When does a Dirac level dive? Critical couplings of the softened Coulomb field 1/√(r² + 0.01)

In the continuum in three dimensions (ħ = c = 1, unit mass), the radial Dirac equations are G′ + κG/r = (1 + E − V)F and F′ − κF/r = (1 − E + V)G. Here V = −ζf, with f = 1/√(r² + 0.01). For κ = −1, 1 and −2, bound the ζ at which the lowest level reaches the lower continuum, E = −1. Errors are relative to that ζ.

Bounds are rounded outwards (lower ones down, upper ones up). Errors come from the printed numbers.

At E = −1, eliminating F leaves the form ∫[(G′ + κG/r)²/(ζf) + (2 − ζf)G²] dr, which is positive until the level dives. Completing the square with any y(r) gives ζ ≥ inf L, where L = (2 + y′ − 2κy/r)/((1 + y²)f). Setting the form to zero for a trial G, with averages in G², gives ζ ≤ (1 + √(1 + PK))/P, with P = ⟨f⟩ and K = ⟨(G′/G + κ/r)²/f⟩. From a simple start, and with coefficients from convex optimization, each step adds the term that does best and can be rounded and proved in interval arithmetic, with near ties going to the shorter formula. A few of the others, picked by rank, are compared with it, using unrounded and uncertified optima. The tables give L at a few radii, the lower bound's error, and the time to round and prove it. Errors are measured from the middle of a validated node count's interval.

Take κ = −1.
1. With y = 0.8, L = (2 + 1.6/r)/(1.64f) ≥ 1.36, tightest at r ≈ 0.20.
2. Adding ln(1 + 10r) removes 96% of the error. That gain would be 95% as large with r/(0.5 + r) and 56% with r/(0.01 + r²). The constant drops out. With y = 0.65 ln(1 + 10r), y′ + 2y/r = 1.3(ln(1 + 10r)/r + 5/(1 + 10r)) and L ≥ 1.668, tightest at r ≈ 0.14 and 0.78.
3. Adding r e^(−20r) removes 41% of the error. That gain would be 60% as large with r/√(0.04 + r²) and under 1% with e^(−r). With y = 0.6472 ln(1 + 10r) − r e^(−20r), y′ + 2y/r = 1.2944(ln(1 + 10r)/r + 5/(1 + 10r)) + (20r − 3)e^(−20r) and L ≥ 1.6734, tightest at r ≈ 0.10 and 0.75.
4. Adding r/√(0.25 + r²) removes 80% of the error. That gain would be 98% as large with r e^(−r) and 67% with 1/(0.2 + r). With y = 0.685 ln(1 + 10r) − 1.55r e^(−20r) − 0.1026r/√(0.25 + r²), y′ + 2y/r = 1.37(ln(1 + 10r)/r + 5/(1 + 10r)) + (31r − 4.65)e^(−20r) − 0.2052(3 + 8r²)/(1 + 4r²)^(3/2) and L ≥ 1.6797, tightest at r ≈ 0.083, 0.29 and 0.66.
A node count gives 1.68123 < ζ < 1.68124.
step | L(0.04) | L(0.12) | L(0.26) | L(0.54) | L(1) | error | time
1 | 2.76 | 1.46 | 1.38 | 1.66 | 2.21 | 19% | 10 ms
2 | 1.807 | 1.670 | 1.680 | 1.674 | 1.673 | 0.79% | 30 ms
3 | 1.7112 | 1.6743 | 1.6842 | 1.6770 | 1.6784 | 0.47% | 70 ms
4 | 1.6888 | 1.6809 | 1.6799 | 1.6800 | 1.6841 | 0.091% | 0.1 s
G = r e^(−4.5r) has P ≈ 3.62795 and K = ⟨4.5²/f⟩ ≈ 7.14933, so ζ ≤ 1.707 (1.5%). G = r^(3/2) e^(−6.8√r) has P ≈ 3.48472 and K = ⟨(0.5/r − 3.4/√r)²/f⟩ ≈ 6.53146, so ζ ≤ 1.6858 (0.27%).

Take κ = 1.
1. With y = −0.8, L = (2 + 1.6/r)/(1.64f) ≥ 1.36, tightest at r ≈ 0.20.
2. Adding 1/√r removes 91% of the error. That gain would be 93% as large with r/(0.1 + r). With y = 0.8 − 0.721/√r, y′ − 2y/r = −1.6/r + 1.8025/r^(3/2) and L ≥ 1.892, tightest at r ≈ 0.13 and 0.44.
3. Adding r/(0.25 + r²) removes 63% of the error. That gain would be 92% as large with r e^(−2r). With y = 1.4 − 0.891/√r − 0.302r/(0.25 + r²), y′ − 2y/r = −2.8/r + 2.2275/r^(3/2) + 1.208(1 + 12r²)/(1 + 4r²)² and L ≥ 1.927, tightest at r ≈ 0.10, 0.33 and 0.95.
A node count gives 1.94744 < ζ < 1.94745.
step | L(0.04) | L(0.1) | L(0.22) | L(0.47) | L(1) | error | time
1 | 2.76 | 1.55 | 1.37 | 1.58 | 2.21 | 30% | 9 ms
2 | 2.275 | 1.906 | 1.909 | 1.893 | 2.200 | 2.8% | 50 ms
3 | 2.145 | 1.927 | 1.937 | 1.939 | 1.928 | 1.0% | 0.1 s
G = r² e^(−6.3r) has P ≈ 2.88350 and K = ⟨(3/r − 6.3)²/f⟩ ≈ 7.69534, so ζ ≤ 2.017 (3.6%). G = r⁴ e^(−18r^(1/3)) has P ≈ 2.71448 and K = ⟨(5/r − 6/r^(2/3))²/f⟩ ≈ 6.44373, so ζ ≤ 1.9526 (0.26%).

Take κ = −2.
1. With y = 0.9, L = (2 + 3.6/r)/(1.81f) ≥ 2.43, tightest at r ≈ 0.26.
2. Adding r/(0.5 + r) removes 92% of the error. That gain would be 96% as large with ln(1 + 20r). With y = 0.2 + 1.817r/(0.5 + r), y′ + 4y/r = 0.8/r + 3.634(5 + 8r)/(1 + 2r)² and L ≥ 2.686, tightest at r ≈ 0.18 and 0.71.
3. Adding r/(0.04 + r²) removes 84% of the error. That gain would be 84% as large with r e^(−20r). With y = 0.01 + 1.997r/(0.5 + r) + 0.0465r/(0.04 + r²), y′ + 4y/r = 0.04/r + 3.994(5 + 8r)/(1 + 2r)² + 5.8125(1 + 15r²)/(1 + 25r²)² and L ≥ 2.7048, tightest at r ≈ 0.26 and 0.52.
A node count gives 2.70834 < ζ < 2.70835.
step | L(0.07) | L(0.16) | L(0.31) | L(0.57) | L(1) | error | time
1 | 3.60 | 2.55 | 2.45 | 2.66 | 3.11 | 10% | 9 ms
2 | 3.000 | 2.689 | 2.701 | 2.690 | 2.704 | 0.83% | 40 ms
3 | 2.7128 | 2.7061 | 2.7050 | 2.7050 | 2.7340 | 0.13% | 0.1 s
G = r² e^(−7.1r) has P ≈ 3.19111 and K = ⟨7.1²/f⟩ ≈ 18.5941, so ζ ≤ 2.748 (1.5%). G = r⁴ e^(−19r^(1/3)) has P ≈ 3.10829 and K = ⟨(2/r − 19/(3r^(2/3)))²/f⟩ ≈ 17.4210, so ζ ≤ 2.7110 (0.098%).

The local and trial bounds alone prove that κ = −1 dives before κ = 1, and prove that κ = 1 dives before κ = −2. With ζ = Z/137, they put the critical charge for κ = −1 between 230.1 and 231.0.